Closed walks for free fermions on an infinite decorated chain of four sites per cell

Each site has one fermion mode, and the number of particles is free. H is the sum of h over all shifts of the site numbers by multiples of 4. Enclose the ground-state energy per cell, e₀, for
  (a) h = (−2c₁†c₂ − 2c₁†c₄ − c₁†c₅ − c₂†c₃ − 2c₂†c₄ + c₂†c₆ − 2c₂†c₇ − 2c₃†c₇ + h.c.)
  (b) h = (c₁†c₂ − c₁†c₄ − c₁†c₅ + c₂†c₃ − c₂†c₄ + c₂†c₆ + c₂†c₇ − c₃†c₇ + h.c.) − c₁†c₁ − c₂†c₂ + c₃†c₃ + c₄†c₄
  (c) h = (−c₁†c₂ − c₁†c₄ + c₁†c₅ − c₂†c₃ − c₂†c₄ + c₂†c₆ − c₂†c₇ − c₃†c₇ + h.c.)

Bounds, including intermediate ones, are rounded outwards (lower ones down, upper ones up). Percentages come from the rounded numbers as printed.

(a) Let T be the one-particle matrix, with traces per cell. Filling its negative levels gives e₀ = (tr T − S)/2, with S = tr |T|. S is bounded through the traces of powers of T, which are sums over closed walks. Here tr T = 0. Applied to each site's unit vector, T, T² and T³ give the nonzero amplitudes (with × marking repeats)
  site 1: {−2 ×2, −1 ×2}, {1 ×2, 2 ×3, 4 ×3, 10}, {−38, −28, −16, −15 ×2, −12 ×2, −8, −4 ×3, −2 ×4, −1 ×2}
  site 2: {−2 ×3, −1, 1 ×2}, {−2 ×2, 1 ×4, 2 ×4, 4 ×2, 15}, {−40, −38 ×2, −23, −16, −8, −7, −6, −4 ×4, −3, −2 ×4, 1 ×2, 15 ×2}
  site 3: {−2 ×3, −1}, {1 ×2, 2 ×6, 4 ×4, 13}, {−40, −39 ×2, −23, −12 ×3, −10, −8 ×5, −7, −6 ×3, −4 ×2, −3, −2}
  site 4: {−2 ×2}, {−2 ×2, 2 ×3, 4 ×3, 8}, {−38, −28, −16, −10, −8, −4 ×3, −2 ×5}
Their squared norms add up to tr T² = 10 + 15 + 13 + 8 = 46, tr T⁴ = 162 + 285 + 259 + 132 = 838 and tr T⁶ = 3352 + 5963 + 6225 + 2716 = 18256. By Hölder's inequality, √((tr T²)³/tr T⁴) ≤ S ≤ √(n tr T²) for n sites. That is √(46³/838) ≤ S ≤ √(4·46), or 10.7774 ≤ S ≤ 13.5647.

By the rows' sums of absolute values, every level has a size x between 0 and 9. Sum over the levels a polynomial that is nonnegative there, and whose only odd power is x:
  (x − 3)²(9 − x)(x + 15) = −x⁴ + 162x² − 864x + 1215, so S ≤ (−838 + 162·46 + 1215·4)/864 = 5737/432 ≤ 13.2801
  (x² − 7x + 11)²(x² + 14x + 60) = x⁶ − 65x⁴ + 2225x² − 7546x + 7260, so S ≤ (18256 − 65·838 + 2225·46 + 7260·4)/7546 ≤ 12.6128
Finally, e₀ = −S/2.

Hence −6.3064 ≤ e₀ ≤ −5.3887, a gap of 17% of the upper bound's depth below the spectrum's mean (at 0). A grid of wavevectors gives −6.111 (uncertified).

(b) Here tr T = 0. Applied to each site's unit vector, T, T² and T³ give the nonzero amplitudes
  site 1: {−1 ×4, 1}, {−1 ×2, 1 ×6, 2 ×2, 5}, {−9 ×3, −5, −3 ×2, −1 ×10, 1 ×4, 9}
  site 2: {−1 ×2, 1 ×5}, {−1 ×6, 1 ×2, 7}, {−9, −7, −2 ×2, −1 ×2, 1 ×8, 6 ×2, 9, 10 ×2}
  site 3: {−1 ×2, 1 ×3}, {−1 ×4, 1 ×4, 5}, {−7 ×2, −2 ×2, −1 ×6, 1 ×2, 2 ×2, 6 ×2, 7}
  site 4: {−1 ×2, 1}, {−1 ×6, 1 ×2, 3}, {−7, −5, −2 ×2, −1 ×6, 5}
So tr T² = 5 + 7 + 5 + 3 = 20, tr T⁴ = 41 + 57 + 33 + 17 = 148 and tr T⁶ = 381 + 501 + 243 + 113 = 1238. By Hölder's inequality, √(20³/148) ≤ S ≤ √(4·20), or 7.3521 ≤ S ≤ 8.9443.

Now x ≤ 7:
  (x − 2)²(7 − x)(x + 11) = −x⁴ + 89x² − 324x + 308, so S ≤ (−148 + 89·20 + 308·4)/324 = 716/81 ≤ 8.8396
  (x² − 4x + 3)²(x² + 8x + 19) = x⁶ − 23x⁴ + 235x² − 384x + 171, so S ≤ (1238 − 23·148 + 235·20 + 171·4)/384 = 1609/192 ≤ 8.3803
Finally, e₀ = −S/2.

Hence −4.1902 ≤ e₀ ≤ −3.6760, a gap of 14% of the upper bound's depth below the spectrum's mean (at 0). A grid of wavevectors gives −4.045.

(c) Here tr T = 0. Applied to each site's unit vector, T, T² and T³ give the nonzero amplitudes
  site 1: {−1 ×2, 1 ×2}, {−2 ×2, −1 ×2, 1 ×6, 4}, {−11, −5, −3 ×2, −2, −1 ×2, 1 ×6, 2 ×2, 8 ×2}
  site 2: {−1 ×4, 1 ×2}, {−2 ×2, −1 ×2, 1 ×6, 6}, {−11, −7 ×3, −3 ×2, −2 ×2, −1 ×4, 1 ×8, 10 ×2}
  site 3: {−1 ×4}, {1 ×8, 4}, {−7 ×2, −5 ×2, −2 ×3, −1 ×8, 1 ×2}
  site 4: {−1 ×2}, {−1 ×4, 1 ×4, 2}, {−7, −5, −2, −1 ×6, 1 ×2, 2 ×4}
So tr T² = 4 + 6 + 4 + 2 = 16, tr T⁴ = 32 + 52 + 24 + 12 = 120 and tr T⁶ = 312 + 506 + 170 + 102 = 1090. By Hölder's inequality, √(16³/120) ≤ S ≤ √(4·16), or 5.8423 ≤ S ≤ 8.

Now x ≤ 6:
  (x − 2)²(6 − x)(x + 10) = −x⁴ + 72x² − 256x + 240, so S ≤ (−120 + 72·16 + 240·4)/256 = 249/32 ≤ 7.7813
  (x² − 4x + 3)²(x² + 8x + 19) = x⁶ − 23x⁴ + 235x² − 384x + 171, so S ≤ (1090 − 23·120 + 235·16 + 171·4)/384 = 1387/192 ≤ 7.2240
Finally, e₀ = −S/2.

Hence −3.6120 ≤ e₀ ≤ −2.9211, a gap of 24% of the upper bound's depth below the spectrum's mean (at 0). A grid of wavevectors gives −3.475.